Eight spin-½ electrons on Haldane's sphere at 2l = 6 with V₁ repulsion, total spin 1

N = 8 spin-½ electrons share the 7 orbitals of one Landau level on a sphere, a finite shell with l = 3. That is one flux quantum below the value 2l = N − 1 of the ferromagnetic ν = 1 state. With n_m the number of pairs of angular momentum 2l − m (spin triplets for odd m, singlets otherwise), and Haldane's pseudopotentials V_m as coefficients,
H = n₁.
Bound the lowest energy E with total spin S = 1.

Bounds are rounded outwards (lower ones down, upper ones up), and the certificate's constant down. Gaps come from the printed numbers.

The 7 numbers n_m ≥ 0 sum to 28, of which S(S + 1)/2 + 3N(N − 2)/8 = 19 are triplets. Spread evenly over the pair states they give 9.952, the mean energy of all 588 states with S = S_z = 1. The best S = 1 vector in 73 occupation states (20 ms) gives E ≤ 7.328. Gaps to the upper bound are given as shares of the 2.624 gained below that mean.

Minimizing ⟨H⟩ over mean n_m, under conditions that every state obeys, bounds E from below. The rank-k density multipole has the square G_k = 8 + 2 Σ R_k(m) n_m ≥ 0, where the 6j symbol in R_k(m) = 7(−1)^m{3 3 6−m; 3 3 k} makes it a polynomial in x = (6 − m)(7 − m)/24 − 1: R₁ = x, R₂ = (24 x² + x − 8)/15. The spin density gives G′_k = 24 + 2 (Σ_triplet − 3 Σ_singlet) R_k n_m ≥ 0. The six holes form h_m = n_m − (1/7) w_m ≥ 0 pairs in a channel of w_m states, so n₀ ≥ 13/7, n₁ ≥ 33/7, n₂ ≥ 9/7 and so on.
The G_k with k ≤ 4 leave the bound at the trivial 0.
With G₁, …, G₅ alone, the minimum 1.785 has n₀ = 9, n₁ = 25/14, n₃ = 11 and n₅ = 87/14, where R₅ ≈ 0.008, −0.068, −0.500, 0.250 and G₁ = G₅ = 0.
With G₁, …, G₆ alone, the minimum 4.133 has n₀ ≈ 7.17, n₁ ≈ 4.133, n₃ = 11, n₄ ≈ 1.83 and n₅ ≈ 3.87, where R₆ ≈ 0.001, −0.008, −0.167, 0.417, −0.750 and G₁ = G₅ = G₆ = 0.
Each row gives the bound, and the multipole that its minimum violates most (relative to its constant term), both from unrounded n_m.
conditions | E ≥ | gap | worst multipole | time
G_k, k ≤ 4 | 0.000 | 279% | G₅ = −10 | <1 ms
G_k, k ≤ 5 | 1.785 | 211% | G′₁ = −38 | <1 ms
G_k, k ≤ 6 | 4.133 | 122% | G′₁ = −16 | <1 ms
all G_k, G′_k | 5.857 | 56% | all ≥ 0 | 2 ms
+ holes | 5.976 | 52% | all ≥ 0 | 3 ms

A rounded certificate for the full linear program subtracts
0.398 G₁ + 0.281 G₅ + 0.107 G′₁ + 0.833 h₆ + 0.905 (triplets − 19)
from H, leaving the constant 9.31400 and pair energies ≥ −0.11976. So E ≥ −28·0.11976 + 9.31400 ≥ 5.960. The best trial state's excess of 1.368 over that sits, by unrounded values, in G′₁ (49%), G₁ (29%) and G₅ (21%), with the other 1% in smaller terms. The unrounded certificate, which isn't printed, proves the stronger 5.976.

For cubic O, O†O + OO† has no three-body part, so it constrains the n_m too. Its positivity for O = a†a†a† (T1: 13 blocks up to 2×2, 20 ms) gives 6.043 (gap 49%). Adding O = a†a†a (T2: 19 blocks up to 7×7, 70 ms) gives 6.482 (gap 32%). In all, 6.482 ≤ E ≤ 7.328, with the lower bound from the run with T2, whose own certificate isn't printed.

The mean n_m at each optimum, and the structure factor from all the unrounded n_m (uncertified):
m | x | spread evenly | linear program | + T1, T2 | best trial
0 | 0.75 | 4.18 | 4.40 | 4.40 | 4.28
1 | 0.25 | 9.95 | 5.98 | 6.48 | 7.33
2 | −0.17 | 2.89 | 3.74 | 2.84 | 2.93
3 | −0.50 | 6.33 | 10.67 | 10.58 | 9.65
4 | −0.75 | 1.61 | 0.71 | 1.62 | 1.64
5 | −0.92 | 2.71 | 2.36 | 1.94 | 2.02
6 | −1.00 | 0.32 | 0.14 | 0.14 | 0.14
G_k/8 for k = 1, …, 6, linear program: 0, 0.46, 1.63, 0.72, 0, 0.26.
+ T1, T2: 0.01, 0.51, 1.60, 0.45, 0.01, 0.42.
Best trial: 0.13, 0.46, 1.37, 0.45, 0.13, 0.45.

The same conditions, spin by spin:
S | E ≥ | E ≤
0 | 5.429 | 5.491
1 | 6.482 | 7.328
2 | 8.590 | 9.429
3 | 11.785 | 12.572
So the ground state has S = 0. A Zeeman term −B S_z forces S = 3 when B > 3.982, and can't when 0 ≤ B < 2.356.